Lehmann's bounds on two ¹Σ⁺ levels of Li₂H₂⁶⁺ (line with spacings R, 2R/3 and R, R = 1.25 bohr)

Two electrons move in the continuum around fixed nuclei: Li(1), H(1), Li(2) and H(2) lie on a line in that order, with spacings R, 2R/3 and R, where R = 1.25. In atomic units Ĥ = h₁ + h₂ + 1/r₁₂, with h = −∇²/2 − 3/r_Li(1) − 1/r_H(1) − 3/r_Li(2) − 1/r_H(2). Energies omit the nuclear repulsion, 3/0.8333 + 2·3/1.25 + 1/2.0833 + 9/2.0833 + 3/3.3333 ≈ 14.100. The point group is C∞v, of whose rotations about the z axis only multiples of 45° are used to sort the states. In the sector ¹Σ⁺ (totally symmetric), the levels are E₀ ≤ E₁ ≤ …, with each multiplet counted once. Enclose the lowest few together.

Energy bounds are rounded outwards (lower ones and ρ down, upper ones up), and certified gaps are rounded up. The height above E₀ and its percentage come from the printed bounds.

The states of h below −2.21 are counted by the eigenvalues above 1 of its Birman–Schwinger kernel. Expanding that in 1540 Sturmians, with a bound on the rest, shows that eigenvalue number 16 is at most 0.973, so there are only 15: 7×σ + 3×π + δ. Gaussian orbitals |i⟩ approximate those, and 3×π + 5×σ + δ more allow for correlation. Bounds on their residuals prove h ≥ Σ eᵢ|i⟩⟨i| − 2.21(1 − P), where P projects on all 28. These are the main ones used below, with their radius about the centre of charge, their mean inverse distance from each kind of centre (which shows where they sit) and their e:

orbital | √⟨r²⟩ | ⟨1/r_Li(1)⟩ | ⟨1/r_H(1)⟩ | ⟨1/r_Li(2)⟩ | ⟨1/r_H(2)⟩ | e
1σ | 0.870 | 0.54 | 1.32 | 2.91 | 0.75 | −8.001
2σ | 1.39 | 2.88 | 0.87 | 0.58 | 0.32 | −7.094
3σ | 1.13 | 0.95 | 1.55 | 1.13 | 0.64 | −4.731
4σ | 1.9 | 0.45 | 0.64 | 1.04 | 1.16 | −3.689
5σ | 2.1 | 0.69 | 0.68 | 0.51 | 0.48 | −2.995

Without repulsion a configuration has its bare energy, the sum of its e. A state with an electron outside P is only known to lie above −8.001 − 2.21 = −10.211, a ceiling on every bound from these orbitals. Bazley's projection restores part of the repulsion: by Cauchy–Schwarz, 1/r₁₂ is at least the operator that is (Q r₁₂ Q)⁻¹ on a set Q of configurations and 0 elsewhere, so that replacement lowers every level.

Alone in Q, a configuration is lifted by 1/⟨r₁₂⟩, which is less than its true ⟨1/r₁₂⟩, while the others stay at their bare energies. The lowest few are:

sector | configuration | bare | ⟨r₁₂⟩ | bare + 1/⟨r₁₂⟩ | ⟨1/r₁₂⟩
¹Σ⁺ | (1σ)² | −8.001 − 8.001 = −16.002 | 0.7676 | −14.70 | 1.82
¹Σ⁺ | 1σ 2σ | −8.001 − 7.094 = −15.095 | 1.914 | −14.57 | 0.647
¹Σ⁺ | (2σ)² | −7.094 − 7.094 = −14.188 | 0.8196 | −12.97 | 1.77
¹Σ⁺ | 1σ 3σ | −8.001 − 4.731 = −12.732 | 1.204 | −11.90 | 1.18
¹Σ⁺ | 2σ 3σ | −7.094 − 4.731 = −11.825 | 1.524 | −11.17 | 0.968
¹Σ⁺ | 1σ 4σ | −8.001 − 3.689 = −11.690 | 1.537 | −11.04 | 0.934
¹Σ⁺ | 1σ 5σ | −8.001 − 2.995 = −10.996 | 2.308 | −10.56 | 0.529

That projection supplies a ρ ≤ Eₙ. Take the lowest n Ritz functions ψ of K correlated Gaussians, with upper bounds λ and residuals r = (Ĥ − λ)ψ. If their matrix of (Ĥ − x)(Ĥ − ρ) has k negative eigenvalues, then at least k levels lie between x and ρ, so Eₙ₋ₖ > x. That is Lehmann's bound. Even with half its kinetic energy, h is certified to stay above −14.4. So with T the electrons' kinetic energy and any s > 0, Ĥ + c ≥ (T + s)/2 for c = 28.8 + s/2. Dividing the product by Ĥ + c gives a weighted bound, in which (ρ + c)μ takes the place of ‖r‖² when x is near λ, for a certified μ ≥ 2⟨r|(T + s)⁻¹|r⟩. For comparison, "one by one" estimates the gap from applying that to single functions from the top down, each taking as its ρ the better of the result for the level above and Bazley's bound on it.

¹Σ⁺ has 12·13/2 (σ⊗σ) + 6·7/2 (π⊗π) + 2·3/2 (δ⊗δ) = 102 configurations. With Q made from the lowest orbitals:

orbitals | size of Q | E₀ ≥ | E₁ ≥ | E₂ ≥
1 | 1 | −15.095 | −14.700 | −14.188
2 | 3 | −14.767 | −14.433 | −12.891
3 | 6 | −14.757 | −14.403 | −12.852
5 | 7 | −14.752 | −14.401 | −12.852
8 | 13 | −14.736 | −14.365 | −12.841
15 | 35 | −14.729 | −14.357 | −12.807
21 | 61 | −14.705 | −14.308 | −12.771
28 | 102 | −14.692 | −14.275 | −12.702

Take n = 2, ρ = −12.702, s = 5 and c = 31.3. In brackets is each Ritz value's gap to its weighted lower bound, with both rounded outwards:

K | λ₀ | λ₁ | seconds
8 | −14.511 (2.209) | −14.005 (2.596) | 0.2
16 | −14.604 (0.866) | −14.108 (0.892) | 0.6
32 | −14.650 (0.164) | −14.138 (0.285) | 1.3
64 | −14.656 (0.028) | −14.146 (0.044) | 3.3
128 | −14.6579 (0.0037) | −14.1479 (0.0047) | 13
256 | −14.65802 (0.00034) | −14.14806 (0.00049) | 43

At K = 256, the certified gaps compare with the estimates from the matrix's diagonal alone:

level | ‖r‖²/(ρ − λ) | unweighted gap | μ(ρ + c)/(ρ − λ) | weighted gap | one by one
E₀ | 0.984/1.95602 ≈ 0.50 | 0.52 | 3.41×10⁻⁵·18.598/1.95602 ≈ 0.00032 | 0.00034 | 0.0011
E₁ | 0.976/1.44606 ≈ 0.67 | 0.67 | 3.76×10⁻⁵·18.598/1.44606 ≈ 0.00048 | 0.00049 | 0.00048

level | leading configurations (uncertified) | best enclosure | height above E₀
E₀ | 1σ 2σ 67%, (1σ)² 31% | [−14.65836, −14.65802] | —
E₁ | (1σ)² 65%, 1σ 2σ 31% | [−14.14855, −14.14806] | [0.50947, 0.51030] (±0.081%)